Proving the ground-state spin of a seven-site cluster with 10 bonds as a site energy varies

The seven sites have one orbital each, and the 10 bonds are 1–2–3–4–5–6, 1–4, 1–6, 1–7, 3–5 and 3–6. The Hamiltonian is H = −t Σ hᵢⱼ + U Σ nᵢ↑nᵢ↓, where hᵢⱼ = Σσ (c†ᵢσ cⱼσ + h.c.) hops along a bond. Here t = 1 and U = 4, so energies are in units of t.

Let H(λ) be this Hamiltonian with the energy of sites 4 and 6 lowered by λ. E(S) is the finite model's lowest energy with six electrons and total spin S. Which spin is lowest at each point of 1.5 ≤ λ ≤ 4?

Lower bounds are rounded down, intervals where the spin is proved are rounded inwards, and those that contain a crossing outwards. Percentages come from the printed intervals.

Values on a grid prove nothing in between, but each E is a minimum of functions linear in λ, and so is concave. It therefore lies above the chord through any two lower bounds, between their points, and below the straight line ⟨H(λ)⟩ of any one trial state, whose slope is that state's occupation of the shifted sites, with a minus sign. The lower bounds below come from verified Cholesky factorizations (the numbers of multiplets are 490 for S = 0 and 588 for S = 1; 0.6 s in all), and the lines from the lowest state at each point, rounded upwards.

λ | E(0) ≥ | line above E(0) | E(1) ≥ | line above E(1) | other spins ≥
1.5 | −8.5265 | −5.6101 − 1.9442λ | −8.6738 | −5.7002 − 1.9823λ | −7.9530
2.5 | −10.5491 | −3.9234 − 2.6502λ | −10.7284 | −5.412 − 2.1265λ | −10.0593
2.82 | −11.4121 | −3.6779 − 2.7425λ | −11.4163 | −5.2892 − 2.1726λ | −10.7642
3 | −11.9103 | −3.5334 − 2.7922λ | −11.8097 | −5.2132 − 2.1987λ | −11.1673
4 | −14.8292 | −2.6807 − 3.0371λ | −14.6115 | −2.2782 − 3.0833λ | −13.4925

The lines above E(0) from λ = 3 and 4 meet at λ ≈ 3.48183, at a height of −13.2554. The nearest rival chord, under E(1), is at −13.1597 there and clears both ends too, so S = 0 on that whole interval. Between λ = 2.82 and 3, the chord under E(0) minus the line −5.2892 − 2.1726λ above E(1) goes from 0.003832 to −0.1033, which gives S = 1 from 2.82 up to 2.8264. Between λ = 3 and 2.82, the chord under E(1) minus the line −3.5334 − 2.7922λ above E(0) goes from 0.1003 to −0.008896, which gives S = 0 from 3 down to 2.835. The points were chosen one at a time, each near the middle of a long stretch that was still open. Using every interval's chords and the lines from its two ends, they decide this much:

point added | proved | share of the range left open
1.5 and 4 | S = 1 on (1.5, 1.77); S = 0 on (3.68, 4) | 76%
3 | S = 1 on (1.5, 2.03); S = 0 on (2.86, 4) | 33%
2.5 | S = 1 on (1.5, 2.807); S = 0 on (2.841, 4) | 1.4%
2.82 | S = 1 on (1.5, 2.8264); S = 0 on (2.8282, 4) | 0.072%

The triplet and the singlet cross somewhere in 2.8264 ≤ λ ≤ 2.8282. At λ = 2.82 their lines' slopes are −2.1726 and −2.7425, so raising λ favours the singlet.